Pairing of 51 active spin-½ fermions in momentum shells of a periodic square: quasi-spin bounds

Above three frozen levels, the model keeps six levels at ε = 0, 1, 4, 5, 6, 9 (in model units), with room for 4, 8, 4, 4, 8, 8 time-reversed pairs. Of the 51 spin-½ fermions, one in level 4 stays unpaired (seniority 1), and its fixed energy 5 is left out. With p_j pairs in level j, and S₊ = Σ S_j₊ creating a pair in any state,
H = 2 p₂ + 8 p₃ + 10 p₄ + 12 p₅ + 18 p₆ − G S₊S₋, G = 1.5.
Bound the lowest energy E in this sector.

Bounds are rounded outwards (lower ones down, upper ones up), and the terms that go into them to the safe side. Gaps come from the printed numbers, unless stated otherwise.

Blocking leaves Ω = 4, 8, 4, 3, 8, 8 places for 25 pairs. The levels are quasi-spins 2, 4, 2, 3/2, 4, 4, with S_j₊S_j₋ = p_j(Ω_j − p_j + 1). The Fermi sea p = (4, 8, 4, 3, 6, 0) gives E ≤ 150 − 1.5·(4·1 + 8·1 + 4·1 + 3·1 + 6·3) = 94.5. The total quasi-spin is ≤ 35/2, so its Casimir gives S₊S₋ ≤ 25·11 = 275 and E ≥ 150 − 1.5·275 = −262.5. The state φ that attains 275 fills each level to 5/7, and has energy (5/7)·318 − 412.5 ≤ −185.3.

Cauchy–Schwarz. Here the hole ordering S₊S₋ = S₋S₊ + 15 does better. With weights w = 0.11, 0.21, 0.11, 0.1, 0.21, 0.26 of sum 1, S₋S₊ ≤ Σ S_j₋S_j₊/w_j, so H ≥ Σ f_j(p_j) − 22.5 with convex f_j:
f₁ = −(1.5/0.11)(p + 1)(4 − p), increments −27.3, 0, 27.3, 54.5
f₂ = 2 p − (1.5/0.21)(p + 1)(8 − p), increments −40.9, −26.6, −12.3, 2.0, 16.3, 30.6, 44.9, 59.1
f₃ = 8 p − (1.5/0.11)(p + 1)(4 − p), increments −19.3, 8.0, 35.3, 62.5
f₄ = 10 p − (1.5/0.1)(p + 1)(3 − p), increments −5.0, 25.0, 55.0
f₅ = 12 p − (1.5/0.21)(p + 1)(8 − p), increments −30.9, −16.6, −2.3, 12.0, 26.3, 40.6, 54.9, 69.1
f₆ = 18 p − (1.5/0.26)(p + 1)(8 − p), increments −16.6, −5.1, 6.5, 18.0, 29.5, 41.1, 52.6, 64.2
The 25 smallest increments end at 40.6 (next: 41.1) and give p = (3, 6, 3, 2, 6, 5), so E ≥ −54.55 − 88 − 30.55 − 25 − 28 − 13.85 − 22.5 ≥ −262.5.

Schur complement. The state φ draws 25 of 35 places without replacement, so its energy variance is (25·10/34)·[4332/35 − (318/35)²] ≤ 303.1. Orthogonal to φ the quasi-spin is ≤ 33/2, so S₊S₋ ≤ 24·10 and H ≥ 150 − 1.5·240 = −210. With φ's energy rounded down, the lower root of (−185.36 − E)(−210 − E) = 303.1 gives E ≥ −219.1.

Two-level pieces. Write H as a sum of five pieces, each with one step of the spectrum and a share of G, so that E is at least the sum of their minima. With q pairs above level k, a piece is tridiagonal in q, for two quasi-spins that Perron–Frobenius makes maximal.
k | piece | quasi-spins | q | lowest ≥
1 | 2 q − 0.09 S₊S₋ | 2, 31/2 | 21 to 25 | 18.79
2 | 6 q − 0.525 S₊S₋ | 6, 23/2 | 13 to 23 | −48.89
3 | 2 q − 0.18 S₊S₋ | 8, 19/2 | 9 to 19 | −23.50
4 | 2 q − 0.195 S₊S₋ | 19/2, 8 | 6 to 16 | −31.85
5 | 6 q − 0.51 S₊S₋ | 27/2, 4 | 0 to 8 | −108.79
Piece 1 has diagonal (20.85, 23.66, 26.83, 30.36, 34.25) and off-diagonal −0.09·(√880, √1242, √1152, √700). Shifted by −18.79, its pivots are 2.06, 1.41, 0.904, 1.25, 11 > 0.
Summing all five, E ≥ −194.24.

Barta. No off-diagonal element of H is positive, so E is at least the least local energy Hψ/ψ of any ψ > 0. With the amplitude Π x_j^p_j on each placement of the 25 pairs, Hψ/ψ = Σ 2ε_j p_j − G[25 + (Σ p_j/x_j)(Σ (Ω_j − p_j) x_j)]. For x = 1, 0.968, 0.872, 0.839, 0.808, 0.712, the five lowest of the 2,032 fillings p and the highest are
(4, 8, 2, 3, 0, 8): 206 − 1.5·(25 + 29.3697·8.208) ≥ −193.10
(4, 8, 3, 2, 0, 8): 204 − 1.5·(25 + 29.3246·8.175) ≥ −193.10
(4, 8, 4, 1, 0, 8): 202 − 1.5·(25 + 29.2795·8.142) ≥ −193.10
(4, 8, 1, 3, 1, 8): 210 − 1.5·(25 + 29.4606·8.272) ≥ −193.05
(4, 8, 2, 2, 1, 8): 208 − 1.5·(25 + 29.4155·8.239) ≥ −193.04
(0, 7, 4, 3, 8, 3): 226 − 1.5·(25 + 29.5088·8.528) ≥ −188.98
So E ≥ −193.10.

The projected BCS state (S₁₊ + 0.97 S₂₊ + 0.86 S₃₊ + 0.83 S₄₊ + 0.8 S₅₊ + 0.71 S₆₊)²⁵|blocked⟩/25! has a squared norm of about 47996, the t²⁵ coefficient of (1 + t)⁴ (1 + 0.9409 t)⁸ (1 + 0.7396 t)⁴ (1 + 0.6889 t)³ (1 + 0.64 t)⁸ (1 + 0.5041 t)⁸. It has ⟨p⟩ ≈ 3.13, 6.17, 2.90, 2.13, 5.55, 5.12 and, from unrounded values, Σ 2ε_j⟨p_j⟩ ≤ 215.5819 and ⟨S₊S₋⟩ ≥ 271.12706, so E ≤ 215.5819 − 1.5·271.12706 ≤ −191.108. Barta's least and greatest local energies Hψ/ψ for a converged ψ > 0 (2,032 components, 70 ms) give −191.113 ≤ E ≤ −191.112, with ⟨p⟩ ≈ 3.13, 6.16, 2.91, 2.13, 5.56, 5.12. That upper bound is a gain of 285.612 on the sea, of which this projected state misses 0.0014%.

The column G = 1.5 gives the gap from each lower bound above to −191.112, as a share of that gain. The other two use their own gains, and retuned, unrounded bounds.
method | G = 0.375 | G = 1.5 | G = 6 | time
Casimir | 162% | 25% | 5.6% | <1 ms
Cauchy–Schwarz | 39% | 25% | 21% | 90 ms
Schur | 136% | 9.8% | 0.059% | <1 ms
two-level pieces | 25% | 1.1% | 0.059% | 0.1 s
Barta | 16% | 0.70% | 0.035% | 70 ms